Lowest energy at 5 flux quanta per cell in a hexagonal lattice with plane group p3

A spinless charge in the infinite plane has H = (−i∇ − A)² + V, with

V = −0.4 C₁ + 0.3 C₂
C₁ = cos(2x − y) + cos(x − 2y) + cos(x + y)
C₂ = sin(3x − y) − sin(2x − 3y) − sin(x + 2y)

The coordinates are the phases bᵢ·r of the cell's reciprocal basis, so ∇² = ∂x² + ∂x∂y + ∂y², with energies in units of ħ²b₁²/2m. Reciprocal vectors G = (h, j) have integer entries, and |G|² = h² + hj + j². Lengths are in units of 1/b₁. The field B = curl A is uniform, and B times the cell's area is 2π × 5. Bound the bottom E₀ of the spectrum.

Bounds are rounded outwards (lower ones down, upper ones up) unless marked ≈, and the factors exp(−X/2) and √(1 − exp(−X)) below are rounded up. Percentages come from the printed numbers.

The cell's area is 4π²/√0.75, so B ≈ 0.6891611, and without V the Landau levels are (2n + 1)B. Term by term V ≥ −(0.4×3 + 0.3×3) = −2.1, and subdividing the cell proves V ≥ v = −1.98. Hence E₀ ≥ B + v ≥ −1.291. By the diamagnetic inequality, E₀ is also at least its value with no field, which plane waves put above −0.113. To mix the two, let K = (−i∇ − A)² ≥ B and write H = 0.4K + (0.6K + V). The bracket is at least the bottom of −0.6∇² + V, which plane waves put above −0.217. So E₀ ≥ 0.4B − 0.217 ≥ 0.058, better than either.

Let P project on the lowest Landau level. It turns a wave exp(iG·r) into exp(−X/2) times a unitary, with X = |G|²/2B. These are the waves of V and V²:

wave | G² | sum of coefficients' sizes ≤ | X | exp(−X/2) ≤
C₁ | 3 | 3 | 2.18 | 0.337
C₂ | 7 | 3 | 5.08 | 0.079
C₃ = sin x − sin y − sin(x − y) | 1 | 3 | 0.726 | 0.696
C₄ = sin 2x − sin 2y − sin(2x − 2y) | 4 | 3 | 2.90 | 0.235
C₅ = cos(3x − y) + cos(2x − 3y) + cos(x + 2y) | 7 | 3 | 5.08 | 0.079
C₆ = sin(3x − 2y) − sin(2x + y) − sin(x − 3y) | 7 | 3 | 5.08 | 0.079
C₇ = cos 3x + cos 3y + cos(3x − 3y) | 9 | 3 | 6.53 | 0.039
C₈ = cos(4x − 2y) + cos(2x − 4y) + cos(2x + 2y) | 12 | 3 | 8.71 | 0.013
C₉ = sin(4x − 3y) − sin(3x + y) − sin(x − 4y) | 13 | 3 | 9.43 | 0.009
C₁₀ = sin 4x − sin 4y − sin(4x − 4y) | 16 | 3 | 11.6 | 0.004
C₁₁ = sin(5x − 2y) − sin(3x − 5y) − sin(2x + 3y) | 19 | 3 | 13.8 | 0.002
C₁₂ = cos(5x − 4y) + cos(4x + y) + cos(x − 5y) | 21 | 3 | 15.2 | 0.001
C₁₃ = cos(6x − 2y) + cos(4x − 6y) + cos(2x + 4y) | 28 | 3 | 20.3 | 0.001

So ‖PVP‖ ≤ 1.2×0.337 + 0.9×0.079 = 0.4755. Each wave leaks out of the level with amplitude √(1 − exp(−X)), so the squared coupling to higher levels is at most (1.2×0.942 + 0.9×0.997)² ≤ 4.112. It's also at most ‖PV²P‖, and
V² = 0.375 + 0.16 C₁ − 0.12 C₃ + 0.12 C₄ − 0.09 C₅ + 0.12 C₆ + 0.16 C₇ + 0.08 C₈ − 0.12 C₉ − 0.12 C₁₀ − 0.12 C₁₁ + 0.09 C₁₂ − 0.045 C₁₃
makes that at most 0.375 + 0.48×0.337 + 0.36×0.696 + 0.36×0.235 + 0.27×0.079 + 0.36×0.079 + 0.48×0.039 + 0.24×0.013 + 0.36×0.009 + 0.36×0.004 + 0.36×0.002 + 0.27×0.001 + 0.135×0.001 ≤ 0.950. The two blocks of H are at least B − 0.4755 ≥ 0.2136 and 3B + v ≥ 0.0874. The 2×2 matrix with that diagonal and squared coupling 0.95 gives E₀ ≥ −0.827, which is no improvement. From above, the level's Gaussian state damps each wave by exp(−X). Centred at (4/3, 2/3)π, where C₁ ≈ 3.00 and C₂ ≈ −2.60, it gives E₀ ≤ 0.549.

The unitaries for (1, 0) and (0, 1) commute up to exp(±2πi × 1/5), so they reduce to 5×5 clock and shift matrices, times phases exp(iθ₁) and exp(iθ₂). Now let P keep N levels. At each θ, Ritz's method gives an upper bound. Any E < (2N + 1)B + v is a lower one if no eigenvalue falls below it on subtracting [PV²P − (PVP)²]/[(2N + 1)B + v − E] (Schur). The best state's energy is stationary in θ, so a grid of half-spacing δ misses it by at most ½Σ|V(G)|(|h| + |j|)²δ² ≈ 11.9δ², an allowance that the lower bounds include.

N | (2N + 1)B + v | E₀ ≥ | E₀ ≤ | width/(B − E₀) | allowance for θ | time
1 | 0.09 | −0.494 | 0.474 | 259% | 0.014 | 0.3 s
2 | 1.47 | 0.061 | 0.450 | 104% | 0.0016 | 3.1 s
4 | 4.22 | 0.284 | 0.345 | 16% | 0.0016 | 3.8 s
8 | 9.74 | 0.3139 | 0.3169 | 0.80% | 2.0×10⁻⁵ | 13 s
20 | 26.28 | 0.314889 | 0.314915 | 0.0069% | 2.0×10⁻⁵ | 62 s

So 0.314889 ≤ E₀ ≤ 0.314915, and the lattice lowers the energy by between 0.374246 and 0.374273. The lowest level's upper bound alone finds 57% of the proved 0.374246. At other fields:

flux quanta | B | E₀ | B − E₀
0 | 0 | [−0.113, −0.112] | [0.112, 0.113]
3 | 0.4135 | [0.149, 0.150] | [0.263, 0.265]
5 | 0.6891611 | [0.314889, 0.314915] | [0.374246, 0.374273]
10 | 1.3783 | [0.740, 0.741] | [0.637, 0.639]